Raising a lower bound with dressed operators: 5 electrons in 5 orbitals of CuCH₃⁺ with its Cu–C bond stretched to 2.35 Å

CuCH₃⁺, with its Cu–C bond stretched from 1.84 to 2.35 Å. Bond lengths in Å: C–H3 1.10. We keep 5 electrons in 5 atom-centred combinations of ROHF/def2-SVP orbitals of the doublet, and freeze the other 32. They are 1 = sp(C→H3), 2 = s(H3), 3 = d(Cu), 4 = sp(C), 5 = s(Cu).

Let a_p and b_p remove an up and a down electron from orbital p, and E_pq = a_p†a_q + b_p†b_q. Then H = Σ h_pq E_pq + ½ Σ (pq|rs) (E_pq E_rs − δ_qr E_ps) is defined by these rounded integrals, with h_pq = h_qp and (pq|rs) = (qp|rs) = (rs|pq). Any others are set to zero. That can drop small repulsion integrals. With that and the rounding, this H is only a model of the active space. Energies are in millihartree.
h11 = −2152, h22 = −1752, h33 = −2473, h44 = −2056, h55 = −1541, h12 = −417, h13 = 5, h14 = −89, h15 = −17, h24 = 25, h25 = −15, h34 = 22, h35 = 35, h45 = −118
(11|11) = 793, (11|22) = 497, (11|33) = 220, (11|44) = 558, (11|55) = 203, (22|22) = 807, (22|33) = 177, (22|44) = 347, (22|55) = 169, (33|33) = 1021, (33|44) = 273, (33|55) = 383, (44|44) = 573, (44|55) = 232, (55|55) = 294
(12|12) = 15, (14|14) = 54, (24|24) = 6, (34|34) = 2, (35|35) = 8, (45|45) = 9
(11|12) = 8, (11|14) = −3, (11|15) = 4, (11|34) = −6, (11|35) = −4, (11|45) = −2, (22|12) = 27, (22|14) = −9, (22|15) = 6, (22|24) = −25, (22|25) = −4, (22|34) = −3, (22|35) = −2, (22|45) = 6, (33|13) = 7, (33|14) = 18, (33|24) = 7, (33|25) = −4, (33|34) = 16, (33|35) = −21, (33|45) = 12, (44|12) = −11, (44|13) = −2, (44|14) = 14, (44|15) = 5, (44|24) = 13, (44|34) = −8, (44|35) = −6, (44|45) = 8, (55|14) = 12, (55|24) = 6, (55|25) = −2, (55|35) = −3, (55|45) = 6
(12|24) = −4, (14|15) = −3, (14|34) = −2, (14|45) = 4, (34|45) = −2

E₀ is the lowest energy of this finite-basis H for 5 electrons with total spin 1/2. ⟨H⟩ is linear in the moments γ_pq = ⟨E_pq⟩ and Γ(pq|rs) = ⟨E_pq E_rs⟩ − δ_qr γ_ps, the spin-free one- and two-electron reduced density matrices (RDMs). As H is real, we can take the state to be real, with γ_pq = γ_qp and Γ(pq|rs) = Γ(rs|pq) = Γ(qp|sr). Minimizing ⟨H⟩ over all values of the moments that meet a chosen set of necessary conditions is a semidefinite program, and gives a lower bound (the variational 2-RDM method, or bootstrap).

Our operators are the excitations E_pq, the triplet excitations M_pq = √6 b_p†a_q, the singlet pairs S_pq = b_q a_p + b_p a_q, the triplet pairs T_pq = √6 a_q a_p, the hole pairs S† and T†, and c_p = √2 a_p and c†. The square roots only clear fractions. Averaging a state over all directions of its spin leaves γ and Γ unchanged, so we always do so, for trial states too. Then γ and Γ determine the averages of our operators' products. Normal ordering gives
⟨E_pq†E_rs⟩ = δ_pr γ_qs + Γ(qp|rs)
⟨M_pq†M_rs⟩ = 3δ_pr γ_qs − Γ(qp|rs) − 2Γ(qs|rp)
⟨S_pq†S_rs⟩ = Γ(pr|qs) + Γ(ps|qr)
⟨T_pq†T_rs⟩ = Γ(pr|qs) − Γ(ps|qr)
⟨c_p†c_q⟩ = γ_pq
For holes, add 2δ_pq w_rs + 2δ_rs w_pq − δ_ps w_rq − δ_rq w_ps to each Γ(pq|rs), where w = δ − γ.

The N-representability conditions that we impose are:
- Sum rules, two for the number of electrons and one for the total spin: Σ γ_pp = 5, Σ_r Γ(pq|rr) = 4γ_pq and Σ Γ(pq|qp) = −4.
- Box bounds: 0 ≤ γ_pp ≤ 2, 0 ≤ Γ(pp|qq) ≤ 4, and any other γ is within ±1 and Γ within ±2.
- ⟨A†A⟩ ≥ 0 for each single operator A above.
- The square O†O has ⟨O†O⟩ ≥ 0 for every real combination O of the operators in a chosen basis, so that their moment matrix ⟨A†B⟩ is positive semidefinite. It has a block for each type of operator, and the constant 1 counts as type E. Complete blocks give the P (S, T), Q (S†, T†) and G (E, M) conditions.

This H is small enough to diagonalize, so we do that first. To make a trial state, we take the main kets of the exact lowest state, and optimize and round their amplitudes. This trial state, which we don't normalize, gives an upper bound. In its kets, pq creates the singlet pair a_p†b_q† + a_q†b_p†, pp creates a_p†b_p†, and a lone p creates a_p†.
ψ = 200|12 33 4⟩ + 192|11 33 4⟩ + 137|22 33 4⟩ + 75|11 33 5⟩ + 67|12 33 5⟩ + 41|22 33 5⟩ − 24|11 33 2⟩ + 15|22 33 1⟩ + 12|12 44 3⟩ + 11|11 45 3⟩ + 11|12 45 3⟩ + 11|15 33 4⟩ + 10|11 44 3⟩ + 10|14 33 2⟩ + 10|22 44 3⟩ + 8|22 45 3⟩ + 7|25 33 4⟩ − 6|33 44 2⟩ + 5|11 35 4⟩ + 5|11 55 3⟩ + 5|12 35 4⟩ + 4|12 55 3⟩ − 4|33 44 5⟩ + 3|22 35 4⟩ + 3|22 55 3⟩ − 3|33 45 2⟩ − 3|33 55 1⟩ − 3|33 55 2⟩ + 2|11 23 4⟩ − 2|13 22 4⟩
Its energy is U ≈ −7894.252, and its correlation energy, counted from the determinant of its most occupied natural orbitals, is 16.1. The orbitals hold 1.15, 0.85, 1.99, 0.89 and 0.12 electrons. By the gap we mean U minus the lower bound, and by a gain or loss a rise or fall of the lower bound. We also solve with complete blocks beforehand, and use that bound and E₀ to judge our progress and decide when to stop.

We start with the operators that act only within orbitals {1, 2, 4, 5}:
Block E: all but E13, E23, E31, E32, E33, E34, E35, E43 and E53
Block M: all but M13, M23, M31, M32, M33, M34, M35, M43 and M53
Block S: all but S13, S23, S33, S34 and S35
Block S†: all but S13†, S23†, S33†, S34† and S35†
Block T: all but T13, T23, T34 and T35
Block T†: all but T13†, T23†, T34† and T35†
Block c: all but c3
Block c†: all but c3†
The bound is then −8240.

The solver's cost grows with the size of the moment matrix, so here we add dressed operators: fixed combinations of up to 4 terms, each of which takes only one row. To find candidates, we take the matrix that each block would have if it were complete, as 1 − θ times its value at the minimizer plus θ times its value in ψ. We search it for small submatrices with a negative eigenvalue, and round the lowest eigenvectors of the most promising. There are three ways to use each: imposing only its own square, adding it to the basis as one operator, so that it can mix with the others in its block, and adding each of its terms separately. Each way includes the one before. At each step we try each candidate as one operator, and keep the one that gains most. Afterwards we compare the three ways for the winner and a random sample of the others. Choices are made before rounding, and ties or very near ties are broken arbitrarily. Gains, losses and computed bounds follow from the rounded gaps, so a very small gain or loss shows as zero. Moments, matrix entries, weights and other diagnostics are each rounded from unrounded values, so they can disagree in the last digits, or show as zero when small. Numbers are computed in floating point unless they are called proved. Proved bounds are rounded outwards, and the windows between them come from the printed numbers, as do percentages. By the minimizer we mean the optimal moments, taken near their analytic centre if they aren't unique.

The dual solution is a certificate: it writes ⟨H⟩ as the bound plus nonnegative terms, such as weighted squares. A term's slack is its value in ψ, so the slacks add up to the gap and show where the bound, or ψ, falls short. In a tight certificate, an operator's square can therefore have a large weight only if the operator nearly annihilates ψ. A certificate's split into squares isn't unique, so squares that we quote in different places can come from different splits.

Step 1. The gap is 346. We try 27 candidates, and show 6.
Slack in each block or other part of the certificate, leaving out any that rounds to zero: box bounds 343, E 1, M 1, S 1.
The off-diagonal moments that lower the minimizer's energy most, relative to ψ, are Γ(33|35) = 2 (−0.01 in ψ; coefficient −42 in ⟨H⟩, counting every term with this moment), γ35 = −1 (−0.01 in ψ; coefficient 70 in ⟨H⟩), Γ(33|34) = −2 (−0.08 in ψ; coefficient 32 in ⟨H⟩) and Γ(34|44) = 2 (−0.05 in ψ; coefficient −16 in ⟨H⟩).
The minimizer has Γ(34|54) = 2 (−0.02 in ψ; coefficient −4 in ⟨H⟩) and Γ(33|35) = 2 (−0.01 in ψ; coefficient −42 in ⟨H⟩). For A = S35, B = S44, C = S33 and D = S55,
⟨A†A⟩ = Γ(33|55) + Γ(35|53) = 0.11
⟨A†B⟩ = 2Γ(34|54) = 4, ⟨B†B⟩ = 2Γ(44|44) = 0.00
⟨A†C⟩ = 2Γ(33|35) = 4, ⟨B†C⟩ = 2Γ(34|34) = −4, ⟨C†C⟩ = 2Γ(33|33) = 3.99
⟨A†D⟩ = 2Γ(35|55) = −4, ⟨B†D⟩ = 2Γ(45|45) = 0.00, ⟨C†D⟩ = 2Γ(35|35) = −4, ⟨D†D⟩ = 2Γ(55|55) = 0.00
So O = A − 0.9B − 0.6C + 0.2D has ⟨O†O⟩ = −15, against 1.6 in ψ.
θ | O | ⟨O†O⟩ | in ψ | gain from its square | as one operator | as separate terms
0 | E55 + 0.9 E35 + 0.8 E53 | −10 | 1.3 | 22 | 126 | 138
0 | M33 − 0.8 M43 | −7.5 | 1.8 | 67 | 90 | 132
0 | S35 − 0.9 S44 − 0.6 S33 + 0.2 S55 | −15 | 1.6 | 16 | 57 | 89
0 | T45 + 0.8 T35 − 0.5 T34 | −4.8 | 0.17 | 0 | 7 | 8
0 | T45 + 0.9 T35 | −3.3 | 0.24 | 0 | 0 | 0
0 | c5 + 0.6 c1 + 0.6 c3 − 0.5 c2 | −1.0 | 0.91 | 6 | 15 | 15
We keep E55 + 0.9 E35 + 0.8 E53. Since E35 puts an electron into the nearly full d(Cu), it nearly annihilates ψ, and its square averages to only 0.0005 there.

Step 2. The gap is 220.2. We try 34 candidates, and show 4.
Slack by part: box bounds 207, E 11, M 1, S 1.
Terms with most slack, taking at most one from each block: 43(2 + Γ(33|34)) has 83; 14(2 + Γ(13|33)) has 28; 11(2 + Γ(34|55)) has 22.
The minimizer has Γ(13|44) = 2 (−0.01 in ψ; coefficient −4 in ⟨H⟩) and Γ(14|43) = 2 (0.01 in ψ; coefficient −4 in ⟨H⟩). For A = S14† and B = S34†,
⟨A†A⟩ = 2 − γ11 − γ44 + Γ(11|44) + Γ(14|41) = 0.40
⟨A†B⟩ = −γ13 + Γ(13|44) + Γ(14|43) = 5, ⟨B†B⟩ = 2 − γ33 − γ44 + Γ(33|44) + Γ(34|43) = 0.00
So O = A − B has ⟨O†O⟩ = −10, against 0.4 in ψ.
θ | O | ⟨O†O⟩ | in ψ | gain from its square | as one operator | as separate terms
0.7 | E34 + 0.9 E55 + 0.6 E43 | −7.7 | 0.43 | 18.9 | 109.8 | 167.7
0.7 | E34 − 0.7 E45 + 0.7 E55 + 0.6 E43 | −11 | 0.6 | 27.4 | 109.8 | 167.7
0 | S14† − S34† | −10 | 0.4 | 19.2 | 51.0 | 51.0
0 | T15 − 0.8 T23 − 0.8 T24 | −3.2 | 1.7 | 0.0 | 0.0 | 0.0
We keep E34 + 0.9 E55 + 0.6 E43. Since E34 puts an electron into the nearly full d(Cu), it nearly annihilates ψ, and its square averages to only 0.0092 there.

Step 3. The gap is 110.4. We try 35 candidates, and show 6.
Slack by part: box bounds 85, E 23, M 1, S 1.
Terms with most slack: 37(1 + γ34) has 34; 14(2 + Γ(13|33)) has 28; the square of E11 + E44 + 0.99 E22 − 3.37 + … with weight 82 has 15.
Off the diagonal, the energy is lowered most by Γ(33|34) = −1.38 (−0.08 in ψ; coefficient 32 in ⟨H⟩), γ34 = −1 (−0.08 in ψ; coefficient 44 in ⟨H⟩), Γ(13|33) = −2 (−0.01 in ψ; coefficient 14 in ⟨H⟩) and Γ(33|35) = 0.51 (−0.01 in ψ; coefficient −42 in ⟨H⟩).
The minimizer has γ34 = −1 (−0.08 in ψ; coefficient 44 in ⟨H⟩), γ44 = 0.88 and Γ(34|43) = −0.88. For O = E34 + 0.6,
⟨O†O⟩ = [γ44 + Γ(34|43)] + 0.36 + 1.2γ34 = 0.00 + 0.36 − 1.20 = −0.84, against 0.28 in ψ.
θ | O | ⟨O†O⟩ | in ψ | gain from its square | as one operator | as separate terms
0 | E35 + 0.7 E15 − 0.6 E54 | −4.4 | 0.36 | 3.7 | 23.9 | 23.9
0 | E34 + 0.6 | −0.84 | 0.28 | 34.0 | 57.9 | 57.9
0.7 | S33† − 0.9 S44† + 0.8 S13† | −13 | 0.4 | 47.0 | 53.5 | 62.3
0.7 | c5 − 0.4 c4 − 0.1 c3 | −0.12 | 0.024 | 5.5 | 7.8 | 7.8
0 | c5 − 0.7 c4 − 0.5 c3 | −0.43 | 0.57 | 2.9 | 7.8 | 7.8
0 | c3† − 0.7 c1† − 0.4 c2† − 0.4 c4† | −2.2 | 0.17 | 10.1 | 51.7 | 51.7
We keep E34 + 0.6.

Step 4. The gap is 52.5. We try 28 candidates, and show 6.
Terms with most slack: 14(2 + Γ(13|33)) has 28; 4.0(2 − Γ(13|44)) has 8; the square of E35 + 0.96 E55 + 0.89 E53 + 0.99 + … with weight 3.6 has 8.
Off the diagonal, the energy is lowered most by Γ(13|33) = −2 (−0.01 in ψ; coefficient 14 in ⟨H⟩), Γ(33|35) = 0.18 (−0.01 in ψ; coefficient −42 in ⟨H⟩), Γ(13|44) = 2 (−0.01 in ψ; coefficient −4 in ⟨H⟩) and γ13 = −0.75 (−0.01 in ψ; coefficient 10 in ⟨H⟩).
The minimizer has γ35 = 0.108 (−0.01 in ψ; coefficient 70 in ⟨H⟩), γ13 = −0.75 (−0.01 in ψ; coefficient 10 in ⟨H⟩), γ45 = 0.3263 (0.314 in ψ; coefficient −236 in ⟨H⟩), γ11 = 1.15, γ14 = 0.033, γ15 = 0.065, γ33 = 1.98, γ34 = −0.080, γ44 = 0.884 and γ55 = 0.1359. For O = c5 − 0.4 c4 − 0.1 c1 − 0.1 c3,
⟨O†O⟩ = γ55 + 0.16γ44 + 0.01γ11 + 0.01γ33 − 0.8γ45 − 0.2γ15 − 0.2γ35 + 0.08γ14 + 0.08γ34 + 0.02γ13 = 0.3086 (diagonal) − 0.3144 (cross terms) = −0.0058, against 0.025 in ψ.
θ | O | ⟨O†O⟩ | in ψ | gain from its square | as one operator | as separate terms
0 | E31 − 0.8 E44 + 0.6 E33 | −6.2 | 0.31 | 15.4 | 39.2 | 39.2
0.7 | M13 − 0.9 M33 − 0.8 M55 + 0.7 M23 | −25 | 0.4 | 0.9 | 5.4 | 30.7
0 | T35 − 0.7 T34 | −2.0 | 0.33 | 0.4 | 0.5 | 0.8
0.7 | T35 − 0.6 T25 − 0.5 T34 + 0.3 T14 | −3.3 | 0.11 | 0.0 | 0.6 | 0.8
0 | c5 − 0.4 c4 − 0.1 c1 − 0.1 c3 | −0.0058 | 0.025 | 0.0 | 0.0 | 0.0
0 | c3† − 0.8 c1† − 0.6 c2† | −1.9 | 0.04 | 5.1 | 5.3 | 5.3
We keep E31 − 0.8 E44 + 0.6 E33. To see why E44 and E33 go together, note that E44|12 33 4⟩ = 0.5 E33|12 33 4⟩. So this ket of ψ is annihilated by E44 − 0.5 E33. Its square averages to 0.12 in ψ, against 0.90 for E44 alone.

If a square averages to −v at the minimizer, forcing it up to zero should raise the bound by about kv²/2, where k is its stiffness. A new operator often gains more than that, since it allows other squares too. One extra solve gives the stiffness of every square: 1/k = gᵀ(∇²Φ)⁻¹g, where g is the gradient of that average with respect to the independent moments, and Φ = −μ Σ log det is the interior-point solver's barrier, summed over the blocks and scalar inequalities, at the central path's point with μ = gap/200. These estimates can be a poor guide, so we leave them out at steps where box bounds account for much of the gap, and out of a step's table if that has an estimate far above the gap.

Step 5. The gap is 13.29. We try 25 candidates, and show 5.
Terms with most slack: the square of E55 + 0.56 E35 + 0.53 E22 − 1.27 + … with weight 13 has 7.1.
Off the diagonal, the energy is lowered most by Γ(33|35) = 0.20 (−0.01 in ψ; coefficient −42 in ⟨H⟩), Γ(35|35) = −0.73 (0.00 in ψ; coefficient 8 in ⟨H⟩), Γ(13|33) = −0.22 (−0.01 in ψ; coefficient 14 in ⟨H⟩) and γ13 = −0.22 (−0.01 in ψ; coefficient 10 in ⟨H⟩).
The minimizer has Γ(34|53) = −2 (−0.31 in ψ; coefficient 0 in ⟨H⟩). For A = T34† and B = T35†,
⟨A†A⟩ = 6 − 3γ33 − 3γ44 + Γ(33|44) − Γ(34|43) = 0
⟨A†B⟩ = −3γ45 + Γ(33|45) − Γ(34|53) = 1.68, ⟨B†B⟩ = 6 − 3γ33 − 3γ55 + Γ(33|55) − Γ(35|53) = 0.05
So O = A − B has ⟨O†O⟩ = −3.3, against 0.04 in ψ.
θ | O | ⟨O†O⟩ | in ψ | k | kv²/2 | gain from its square | as one operator | as separate terms
0 | E34 + E35 − 0.8 E43 − 0.6 E53 | −8.1 | 1.1 | 0.049 | 1.6 | 0.53 | 7.12 | 7.12
0 | S45 − 0.6 S33 | −3.1 | 1.4 | 0.26 | 1.2 | 0.42 | 3.16 | 3.16
0 | S33† − 0.9 S45† | −5.9 | 0.81 | 0.11 | 1.9 | 0.63 | 3.69 | 3.69
0 | T34† − T35† | −3.3 | 0.04 | 0.44 | 2.4 | 0.75 | 0.86 | 2.47
0.7 | c3† − 0.7 c1† − 0.6 c2† | −0.45 | 0.028 | 10 | 1.0 | 0.96 | 1.22 | 1.22
We keep E34 + E35 − 0.8 E43 − 0.6 E53.

Step 6. The gap is 6.17. We try 12 candidates, and show 6.
Terms with most slack: the square of E31 + 0.75 E22 + 0.63 E11 − 2.69 + … with weight 37 has 2.4.
Off the diagonal, the energy is lowered most by γ45 = 0.328 (0.314 in ψ; coefficient −236 in ⟨H⟩), Γ(13|33) = −0.20 (−0.01 in ψ; coefficient 14 in ⟨H⟩), γ34 = −0.13 (−0.08 in ψ; coefficient 44 in ⟨H⟩) and Γ(33|34) = −0.15 (−0.08 in ψ; coefficient 32 in ⟨H⟩).
The minimizer has Γ(23|55) = −0.11 (0.00 in ψ; coefficient 0 in ⟨H⟩). For A = T25, B = T35, C = T24 and D = T34,
⟨A†A⟩ = Γ(22|55) − Γ(25|52) = 0.17
⟨A†B⟩ = Γ(23|55) − Γ(25|53) = −0.106, ⟨B†B⟩ = Γ(33|55) − Γ(35|53) = 0.39
⟨A†C⟩ = Γ(22|45) − Γ(24|52) = 0.39, ⟨B†C⟩ = Γ(23|45) − Γ(25|43) = 0.01, ⟨C†C⟩ = Γ(22|44) − Γ(24|42) = 1.10
⟨A†D⟩ = Γ(23|54) − Γ(24|53) = 0.00, ⟨B†D⟩ = Γ(33|45) − Γ(34|53) = 0.96, ⟨C†D⟩ = Γ(23|44) − Γ(24|43) = −0.09, ⟨D†D⟩ = Γ(33|44) − Γ(34|43) = 2.58
So O = A + B − 0.4C − 0.4D has ⟨O†O⟩ = −0.18, against 0.026 in ψ.
θ | O | ⟨O†O⟩ | in ψ | k | kv²/2 | gain from its square | as one operator | as separate terms
0 | E31 − E32 | −1.9 | <0.01 | 0.0039 | 0.01 | 0.00 | 0.19 | 0.19
0 | M33 + 0.8 M12 + 0.6 M21 | −5.2 | 0.05 | 0.00049 | 0.01 | 0.00 | 0.66 | 0.66
0 | S23 − 0.9 S13 | −1.7 | 0.04 | 0.0048 | 0.01 | 0.00 | 0.00 | 0.00
0 | S23† + 0.5 S11† | −0.25 | 0.14 | 19 | 0.59 | 0.54 | 1.80 | 1.80
0 | T25 + T35 − 0.4 T24 − 0.4 T34 | −0.18 | 0.026 | 0.0036 | <0.01 | 0.00 | 0.00 | 0.00
0 | T34† − 0.3 T14† | −0.11 | 0.13 | 87 | 0.53 | 0.45 | 1.43 | 1.43
We keep S23† + 0.5 S11†.

Step 7. The gap is 4.37. We try 14 candidates, and show 5.
Terms with most slack: the square of E31 + 0.63 E34 + 0.6 E33 − 0.51 E11 + … with weight 29 has 1.0; the square of T12 + 0.12 T45 + 0.08 T24 − 0.03 T25 + … with weight 127 has 0.34; the square of S14 − 0.93 S24 − 0.32 S11 − 0.28 S45 + … with weight 15 has 0.24.
Off the diagonal, the energy is lowered most by γ45 = 0.322 (0.314 in ψ; coefficient −236 in ⟨H⟩), γ34 = −0.110 (−0.078 in ψ; coefficient 44 in ⟨H⟩) and Γ(33|34) = −0.12 (−0.08 in ψ; coefficient 32 in ⟨H⟩).
The minimizer has Γ(34|34) = −0.09 (0.00 in ψ; coefficient 2 in ⟨H⟩). For A = S33†, B = S44†, C = S45† and D = S55†,
⟨A†A⟩ = 4 − 4γ33 + 2Γ(33|33) = 0
⟨A†B⟩ = 2Γ(34|34) = −0.17, ⟨B†B⟩ = 4 − 4γ44 + 2Γ(44|44) = 0.47
⟨A†C⟩ = 2Γ(34|35) = 0.06, ⟨B†C⟩ = −2γ45 + 2Γ(44|45) = −0.63, ⟨C†C⟩ = 2 − γ44 − γ55 + Γ(44|55) + Γ(45|54) = 1.00
⟨A†D⟩ = 2Γ(35|35) = −0.26, ⟨B†D⟩ = 2Γ(45|45) = 0.00, ⟨C†D⟩ = −2γ45 + 2Γ(45|55) = −0.64, ⟨D†D⟩ = 4 − 4γ55 + 2Γ(55|55) = 3.46
So O = A + 0.7B + 0.4C + 0.1D has ⟨O†O⟩ = −0.22, against 0.025 in ψ.
θ | O | ⟨O†O⟩ | in ψ | k | kv²/2 | gain from its square | as one operator | as separate terms
0 | E31 − E32 | −1.9 | <0.01 | 0.0027 | <0.01 | 0.00 | 0.31 | 0.31
0 | M33 + 0.8 M12 | −2.5 | 0.56 | 0.0011 | <0.01 | 0.00 | 0.11 | 0.11
0 | S33† + 0.7 S44† + 0.4 S45† + 0.1 S55† | −0.22 | 0.025 | 11 | 0.27 | 0.26 | 0.76 | 0.76
0.7 | c3† − 0.6 c1† − 0.5 c2† − 0.1 c4† | −0.13 | 0.019 | 19 | 0.16 | 0.17 | 0.20 | 0.20
0.7 | c3† − 0.6 c1† − 0.5 c2† | −0.12 | 0.023 | 19 | 0.14 | 0.14 | 0.20 | 0.20
We keep S33† + 0.7 S44† + 0.4 S45† + 0.1 S55†. Note that S44†|12 33 5⟩ = −2 S45†|12 33 4⟩. These kets have amplitudes 67 and 200 in ψ, so they cancel in S44† + 0.67 S45†. Its square averages to 0.079 in ψ, against 0.46 for S44† alone.

Step 8. The gap is 3.61. We try 12 candidates, and show 5.
Slack by part: E 2.26, M 0.26, S 0.36, S† 0.38, T 0.35.
The minimizer has Γ(13|22) = −0.14 (−0.01 in ψ; coefficient 0 in ⟨H⟩) and Γ(12|23) = 0.10 (0.01 in ψ; coefficient 0 in ⟨H⟩). For A = T12, B = T15 and C = T23,
⟨A†A⟩ = Γ(11|22) − Γ(12|21) = 0.015
⟨A†B⟩ = Γ(11|25) − Γ(12|51) = −0.058, ⟨B†B⟩ = Γ(11|55) − Γ(15|51) = 0.24
⟨A†C⟩ = Γ(12|23) − Γ(13|22) = 0.24, ⟨B†C⟩ = Γ(12|53) − Γ(13|52) = −0.01, ⟨C†C⟩ = Γ(22|33) − Γ(23|32) = 2.54
So O = A + 0.2B − 0.1C has ⟨O†O⟩ = −0.021, against 0.025 in ψ.
θ | O | ⟨O†O⟩ | in ψ | k | kv²/2 | gain from its square | as one operator | as separate terms
0 | M33 + 0.8 M12 + 0.6 M21 | −5.3 | 0.05 | 0.00029 | <0.01 | 0.00 | 0.17 | 0.17
0 | S13† − S23† | −1.9 | 0.02 | 0.0023 | <0.01 | 0.00 | 0.01 | 0.01
0 | T12 + 0.2 T15 − 0.1 T23 | −0.021 | 0.025 | 850 | 0.19 | 0.18 | 0.63 | 0.63
0 | T12 + 0.1 T14 − 0.1 T23 | −0.019 | 0.026 | 840 | 0.15 | 0.15 | 0.63 | 0.63
0.7 | c3† − 0.6 c1† − 0.5 c2† | −0.12 | 0.023 | 18 | 0.13 | 0.14 | 0.21 | 0.21
We keep T12 + 0.2 T15 − 0.1 T23. Note that T12|11 33 2⟩ = T15|11 33 5⟩. These kets have amplitudes −24 and 75 in ψ, so they cancel in T12 + 0.32 T15. Its square averages to 0.0040 in ψ, against 0.018 for T12 alone.

Step 9. The gap is 2.977. We try 13 candidates, and show 5.
Off the diagonal, the energy is lowered most by γ45 = 0.324 (0.314 in ψ; coefficient −236 in ⟨H⟩), γ14 = 0.050 (0.043 in ψ; coefficient −178 in ⟨H⟩), γ34 = −0.105 (−0.078 in ψ; coefficient 44 in ⟨H⟩) and Γ(33|34) = −0.105 (−0.078 in ψ; coefficient 32 in ⟨H⟩).
The minimizer has Γ(13|32) = 0 (−0.96 in ψ; coefficient 0 in ⟨H⟩). For A = T13† and B = T23†,
⟨A†A⟩ = 6 − 3γ11 − 3γ33 + Γ(11|33) − Γ(13|31) = 0.02
⟨A†B⟩ = −3γ12 + Γ(12|33) − Γ(13|32) = −0.97, ⟨B†B⟩ = 6 − 3γ22 − 3γ33 + Γ(22|33) − Γ(23|32) = 0.03
So O = A + B has ⟨O†O⟩ = −1.9, against less than 0.01 in ψ.
θ | O | ⟨O†O⟩ | in ψ | k | kv²/2 | gain from its square | as one operator | as separate terms
0 | S13† − S23† | −1.9 | 0.02 | 0.0019 | 0.003 | 0.000 | 0.002 | 0.002
0 | T13† + T23† | −1.9 | <0.01 | 0.0019 | 0.003 | 0.000 | 0.000 | 0.126
0 | T34† + 0.05 T45† | −0.0056 | 0.0012 | 1600 | 0.025 | 0.042 | 0.104 | 0.104
0 | T34† + 0.5 T35† | −0.0060 | 0.00037 | 1200 | 0.022 | 0.040 | 0.089 | 0.110
0 | c3† − 0.44 c1† − 0.36 c2† − 0.1 c4† | −0.0068 | 0.012 | 39 | 0.001 | 0.001 | 0.003 | 0.003
We keep T34† + 0.05 T45†.

Step 10. The gap is 2.873. We try 12 candidates, and show 6.
Terms with most slack: the square of T12 + 0.14 T45 + 0.07 T24 + 0.07 T15 + … with weight 130 has 0.40; the square of E14 + 0.98 E25 + 0.97 E44 − 1.35 + … with weight 25 has 0.38.
The minimizer has Γ(13|32) = 0 (−0.96 in ψ; coefficient 0 in ⟨H⟩), γ11 = 1.15, γ22 = 0.85, γ33 = 1.98, Γ(11|22) = 0.58, Γ(12|12) = 0.39, Γ(12|21) = 0.57, Γ(12|33) = 1.92 and Γ(33|33) = 1.97. For O = M33 + 0.8 M12 + 0.6 M21,
⟨O†O⟩ = [3γ33 − 3Γ(33|33)] + 0.64[3γ22 − 2Γ(11|22) − Γ(12|21)] + 0.36[3γ11 − 2Γ(11|22) − Γ(12|21)] − 2.8[Γ(12|33) + 2Γ(13|32)] − 2.88Γ(12|12) = 0.03 + 0.52 + 0.62 − 5.38 − 1.12 = −5.33, against 0.05 in ψ.
θ | O | ⟨O†O⟩ | in ψ | k | kv²/2 | gain from its square | as one operator | as separate terms
0 | M33 + 0.8 M12 + 0.6 M21 | −5.3 | 0.05 | 0.00023 | 0.003 | 0.000 | 0.058 | 0.058
0 | M33 + 0.8 M12 | −2.5 | 0.56 | 0.00070 | 0.002 | 0.000 | 0.058 | 0.058
0 | S33† − 0.8 S35† | −0.010 | 0.0022 | 720 | 0.036 | 0.058 | 0.116 | 0.116
0 | T45 + 0.07 T24 + 0.05 T34 | −0.0037 | 0.0023 | 2200 | 0.015 | 0.016 | 0.024 | 0.024
0.7 | T45 + 0.2 T12 + 0.09 T24 + 0.03 T34 | −0.0029 | 0.00041 | 2800 | 0.012 | 0.013 | 0.024 | 0.024
0 | T45 + 0.2 T25 + 0.05 T34 | −0.0038 | 0.0023 | 2300 | 0.017 | 0.017 | 0.024 | 0.024
We keep S33† − 0.8 S35†.

Step 11. The gap is 2.757. We try 12 candidates, and show 6.
The minimizer has Γ(13|32) = 0 (−0.96 in ψ; coefficient 0 in ⟨H⟩). For A = S13† and B = S23†,
⟨A†A⟩ = 2 − γ11 − γ33 + Γ(11|33) + Γ(13|31) = 0.01
⟨A†B⟩ = −γ12 + Γ(12|33) + Γ(13|32) = 0.95, ⟨B†B⟩ = 2 − γ22 − γ33 + Γ(22|33) + Γ(23|32) = 0.00
So O = A − B has ⟨O†O⟩ = −1.9, against 0.02 in ψ.
θ | O | ⟨O†O⟩ | in ψ | k | kv²/2 | gain from its square | as one operator | as separate terms
0 | E31 − E32 | −1.9 | <0.01 | 0.0017 | 0.003 | 0.000 | 0.084 | 0.084
0 | S55 + 0.7 S44 + 0.5 S35 | −0.022 | 0.0049 | 190 | 0.046 | 0.051 | 0.135 | 0.135
0 | S55 + 0.1 S34 | −0.0079 | 0.0033 | 760 | 0.024 | 0.024 | 0.124 | 0.124
0 | S13† − S23† | −1.9 | 0.02 | 0.0017 | 0.003 | 0.000 | 0.003 | 0.003
0 | T25 + 0.8 T35 − 0.4 T24 − 0.3 T34 | −0.016 | 0.016 | 4.3 | 0.001 | 0.000 | 0.001 | 0.025
0.7 | T45 + 0.3 T12 + 0.1 T24 + 0.03 T34 | −0.0029 | 0.00036 | 3400 | 0.014 | 0.015 | 0.024 | 0.024
We keep S55 + 0.7 S44 + 0.5 S35. Note that S44|12 44 3⟩ = −2 S35|12 33 5⟩. These kets have amplitudes 12 and 67 in ψ, so they cancel in S44 + 0.36 S35. Its square averages to 0.0023 in ψ, against 0.014 for S44 alone.

Step 12. The gap is 2.622. We try 12 candidates, and show 6.
The minimizer has Γ(13|32) = 0 (−0.96 in ψ; coefficient 0 in ⟨H⟩), γ11 = 1.15, γ22 = 0.85, γ33 = 1.98, Γ(11|22) = 0.58, Γ(12|12) = 0.39, Γ(12|21) = 0.57, Γ(12|33) = 1.92 and Γ(33|33) = 1.97. For O = M33 + 0.8 M12 + 0.6 M21,
⟨O†O⟩ = [3γ33 − 3Γ(33|33)] + 0.64[3γ22 − 2Γ(11|22) − Γ(12|21)] + 0.36[3γ11 − 2Γ(11|22) − Γ(12|21)] − 2.8[Γ(12|33) + 2Γ(13|32)] − 2.88Γ(12|12) = 0.03 + 0.52 + 0.62 − 5.38 − 1.12 = −5.33, against 0.05 in ψ.
θ | O | ⟨O†O⟩ | in ψ | k | kv²/2 | gain from its square | as one operator | as separate terms
0 | E31 − E32 | −1.9 | <0.01 | 0.0016 | 0.003 | 0.000 | 0.066 | 0.066
0 | M33 + 0.8 M12 + 0.6 M21 | −5.3 | 0.05 | 0.00021 | 0.003 | 0.000 | 0.068 | 0.068
0 | M33 + 0.8 M12 | −2.5 | 0.56 | 0.00064 | 0.002 | 0.000 | 0.068 | 0.068
0 | S23 − 0.9 S13 | −1.7 | 0.04 | 0.0020 | 0.003 | 0.000 | 0.001 | 0.048
0 | S13† − S23† | −1.9 | 0.02 | 0.0016 | 0.003 | 0.000 | 0.006 | 0.006
0 | T45 + 0.1 T15 + 0.05 T34 | −0.0043 | 0.0023 | 3000 | 0.028 | 0.028 | 0.045 | 0.045
We keep M33 + 0.8 M12 + 0.6 M21. Note that M12|22 33 4⟩ = −M21|11 33 4⟩. These kets have amplitudes 137 and 192 in ψ, so they cancel in M12 + 0.71 M21. Its square averages to 0.026 in ψ, against 0.83 for M12 alone.

Step 13. The gap is 2.554. We try 19 candidates, and show 4.
θ | O | ⟨O†O⟩ | in ψ | k | kv²/2 | gain from its square | as one operator | as separate terms
0 | M34 − 0.7 M11 − 0.7 M21 | −0.17 | 0.017 | 0.00081 | <0.001 | 0.000 | 0.055 | 0.055
0 | M31 − 0.7 M11 − 0.7 M22 − 0.1 M41 | −0.063 | 0.029 | 28 | 0.056 | 0.048 | 0.094 | 0.094
0.7 | T45 + 0.3 T12 + 0.1 T24 + 0.03 T34 | −0.0019 | 0.00036 | 4000 | 0.007 | 0.008 | 0.034 | 0.034
0 | T12 − 0.2 T13 + 0.2 T23 + 0.1 T24 | −0.0043 | 0.010 | 3.9 | <0.001 | 0.000 | 0.011 | 0.011
We keep M31 − 0.7 M11 − 0.7 M22 − 0.1 M41. The sum M11 + M22 is √6 times the spin-lowering operator of sp(C→H3) and s(H3) together, whose spins largely cancel: its square averages to 0.033 in ψ, against 1.7 for M22 alone.

Step 14. The gap is 2.460. We try 17 candidates, and show 5.
Slack by part: E 1.21, M 0.44, S 0.22, S† 0.17, T 0.39, T† 0.03.
θ | O | ⟨O†O⟩ | in ψ | k | kv²/2 | gain from its square | as one operator | as separate terms
0 | E32 − 0.7 E42 + 0.6 E41 | −0.049 | 0.017 | 0.0043 | <0.001 | 0.000 | 0.020 | 0.020
0.7 | E32 − 0.5 E42 + 0.4 E41 − 0.07 E44 | −0.038 | 0.0060 | 0.010 | <0.001 | 0.000 | 0.020 | 0.020
0 | M34 − 0.7 M11 − 0.7 M21 | −0.16 | 0.017 | 0.00078 | <0.001 | 0.000 | 0.084 | 0.084
0 | S44 − 0.4 S35 + 0.26 S34 − 0.1 S14 | −0.0027 | 0.0037 | 2600 | 0.009 | 0.013 | 0.043 | 0.043
0 | T13† − 0.6 T14† − 0.5 T24† | −0.022 | 0.028 | 0.0061 | <0.001 | 0.000 | 0.002 | 0.002
We keep M34 − 0.7 M11 − 0.7 M21. The operator M21 + 1.2 M11 puts an electron into the bonding combination of s(H3) and sp(C→H3), φ2 + 1.2φ1 (where φ_p is orbital p), which already holds 1.98 electrons. So its square averages to only 0.092 in ψ, against 1.7 for M21 alone.

With 14 dressed operators, the bound is −7896.628 and the gap is 2.376. We stop here, because the gap meets our target of 2.434. We did try 18 more candidates, which would have gained up to 0.059, but we leave them out. The operators' squares alone would leave a gap of 207.2, and their separate terms (15 new operators) would leave 2.376.
For comparison, a greedy search with up to 14 plain operators, which also adds many operators at once and prunes them, picks these, with the gap after each: E34 → 190.0; E35 → 72.7; E31 → 29.35; S33† → 9.44; T35† → 4.60; S35† → 3.95; E13 → 3.56; E43 → 3.30; M35 → 2.939; E53 → 2.727; M33 → 2.604; S35 → 2.511; M43 → 2.465; M34 → 2.384.

Completing every block, which gives all of P, Q and G, would leave a gap of 1.935. Adding the T1 and T2 conditions as well, ⟨O†O + OO†⟩ ≥ 0 for every cubic O, would leave 0.305.

The sum-of-squares certificate for the conditions that we chose, rounded to rational numbers and verified in exact arithmetic, proves E₀ ≥ −7896.629. These are some of its main squares:
weight | operator | slack
540 | E22 + 0.49 E11 + 0.29 E44 − 1.77 + … | 0.20
306 | E11 + 0.5 E44 − 0.48 E12 − 1.44 + … | 0.13
137 | S33† − 0.04 S11† + 0.04 S35† − 0.03 S14† + … | 0.08
52 | M12 + 0.61 M22 − 0.55 M11 − 0.48 M21 + … | 0.16
15 | S12 + 0.76 S14 + 0.71 S45 − 0.68 S44 + … | 0.08
14 | M21 + 0.72 M45 + 0.64 M34 − 0.64 M22 + … | 0.09

With the trial state, we have proved −7896.629 ≤ E₀ ≤ −7894.252, a window of 2.377, or 15% of ψ's correlation energy. Our earlier diagonalization gave E₀ ≈ −7894.526, so the lower bound is off by 2.103 and the upper by 0.274.